Chiral 4-state clock chain, with J₁, J₂ and D₁

An infinite chain has angles φ that are multiples of 90°. The energy is the sum over i of w = J₁·cos(φᵢ − φᵢ₋₁) + J₂·cos(φᵢ − φᵢ₋₂) + D₁·cos(φᵢ − φᵢ₋₁ − 90°). Bound the least energy per site, E₀, over all sequences, for (J₁, J₂, D₁) = (−8, 3, −2), (1, −2, 2) and (5, 2, −1).

Only the turns φᵢ − φᵢ₋₁ matter. Write each as a digit, in units of 90°. A sequence is a walk v → v′ on 4 states, the last symbol, and w(x) is the cost of appending x. For any function u, u(v′) − u(v) telescopes, so E₀ ≥ min [w + u(v′) − u(v)] over all steps. Any cycle's mean cost is an upper bound, and the best u reaches the minimum mean cycle.

For (−8, 3, −2), no step is cheaper than appending 0 to 2, so E₀ ≥ −8 − 3 = −11. Let fₖ(v) = min [w + fₖ₋₁(v′)], with f₀ = 0, be the least cost of k steps from v.

v | w(0) | w(1) | w(2) | w(3) | f₁ | f₂ | f₃ | f₄
0 | −5 | −2 | 5 | 2 | −5 | −10 | −15 | −20
1 | −8 | −5 | 8 | 5 | −8 | −13 | −18 | −23
2 | −11 | −2 | 11 | 2 | −11 | −16 | −21 | −26
3 | −8 | 1 | 8 | −1 | −8 | −13 | −18 | −23

Cutting the walk into free pieces of k steps gives E₀ ≥ min fₖ/k = −11, −8, −7, −13/2. Karp's algorithm finds the cycle (0), which gives E₀ ≤ −5, leaving gaps of 38%, 19%, 13%, 9.4%. Gaps are relative to the full range of the energy per site, from the minimum to the maximum mean cycle, 16. Take u = min [fₖ + 5k] over k = 0 to 4. Then no excess Δ = w + u(v′) − u(v) + 5 is negative:

v | u | Δ(0) | Δ(1) | Δ(2) | Δ(3)
0 | 0 | 0 | 0 | 4 | 4
1 | −3 | 0 | 0 | 10 | 10
2 | −6 | 0 | 6 | 16 | 10
3 | −3 | 0 | 6 | 10 | 4

Δ vanishes along 0 → 0, which repeats (0), so E₀ = J₁ + J₂ = −5. Other cycles, such as (1) and (01), have no excess either. In all, 4 steps on 2 states lie on such cycles. The largest eigenvalue of their adjacency matrix is 2, whose logarithm, 0.693, is the residual entropy per site. Now vary D₁ alone. As E₀ is concave, certificates at the crossings and limits (not shown) prove the whole table.

a ground state | E₀ | range
(1) | D₁ − 3 | D₁ ≤ −2
(0) | −5 | −2 ≤ D₁ ≤ 2
(3) | −3 − D₁ | D₁ ≥ 2

For (1, −2, 2), no step is cheaper than appending 3 to 1, so E₀ ≥ −2 − 2 = −4.

v | w(0) | w(1) | w(2) | w(3) | f₁ | f₂ | f₃ | f₄
0 | −1 | 2 | 1 | −2 | −2 | −3 | −6 | −9
1 | 1 | 4 | −1 | −4 | −4 | −5 | −8 | −11
2 | 3 | 2 | −3 | −2 | −3 | −6 | −9 | −12
3 | 1 | 0 | −1 | 0 | −1 | −4 | −7 | −10

So E₀ ≥ min fₖ/k = −4, −3, −3, −3. Karp's algorithm finds the cycle (2), which gives E₀ ≤ −3, leaving gaps of 14%, 0, 0, 0. Gaps are relative to the full range, 7. Take u = min [fₖ + 3k] over k = 0 to 4. Then no excess Δ = w + u(v′) − u(v) + 3 is negative:

v | u | Δ(0) | Δ(1) | Δ(2) | Δ(3)
0 | 0 | 2 | 4 | 4 | 1
1 | −1 | 5 | 7 | 3 | 0
2 | 0 | 6 | 4 | 0 | 1
3 | 0 | 4 | 2 | 2 | 3

Δ vanishes along 2 → 2, which repeats (2), so E₀ = J₂ − J₁ = −3. No other cycle ties. A cheapest fault, …(2) 32 (2)…, pays 1 on 2 → 3 and 2 on 3 → 2, or 3 in all. Now vary D₁ alone.

a ground state | E₀ | range
(1) | 2 + D₁ | D₁ ≤ −5
(2) | −3 | −5 ≤ D₁ ≤ 5
(3) | 2 − D₁ | D₁ ≥ 5

For (5, 2, −1), no step is cheaper than appending 2 to 0, so E₀ ≥ −5 − 2 = −7.

v | w(0) | w(1) | w(2) | w(3) | f₁ | f₂ | f₃ | f₄
0 | 7 | −1 | −7 | 1 | −7 | −10 | −13 | −16
1 | 5 | −3 | −5 | 3 | −5 | −8 | −11 | −14
2 | 3 | −1 | −3 | 1 | −3 | −6 | −9 | −12
3 | 5 | 1 | −5 | −1 | −5 | −8 | −11 | −14

So E₀ ≥ min fₖ/k = −7, −5, −13/3, −4. Karp's algorithm finds the cycle (1), which gives E₀ ≤ −3, leaving gaps of 40%, 20%, 13%, 10%. Gaps are relative to the full range, 10. Take u = min [fₖ + 3k] over k = 0 to 4. Then no excess Δ = w + u(v′) − u(v) + 3 is negative:

v | u | Δ(0) | Δ(1) | Δ(2) | Δ(3)
0 | −4 | 10 | 4 | 0 | 6
1 | −2 | 6 | 0 | 0 | 6
2 | 0 | 2 | 0 | 0 | 2
3 | −2 | 6 | 4 | 0 | 2

Δ vanishes along 1 → 1, which repeats (1), so E₀ = D₁ − J₂ = −3. Other cycles, such as (2) and (12), have no excess either. In all, 4 steps on 2 states lie on such cycles. The largest eigenvalue of their adjacency matrix is 2, whose logarithm, 0.693, is the residual entropy per site. Now vary D₁ alone.

a ground state | E₀ | range
(1) | D₁ − 2 | D₁ ≤ −1
(2) | −3 | −1 ≤ D₁ ≤ 1
(3) | −2 − D₁ | D₁ ≥ 1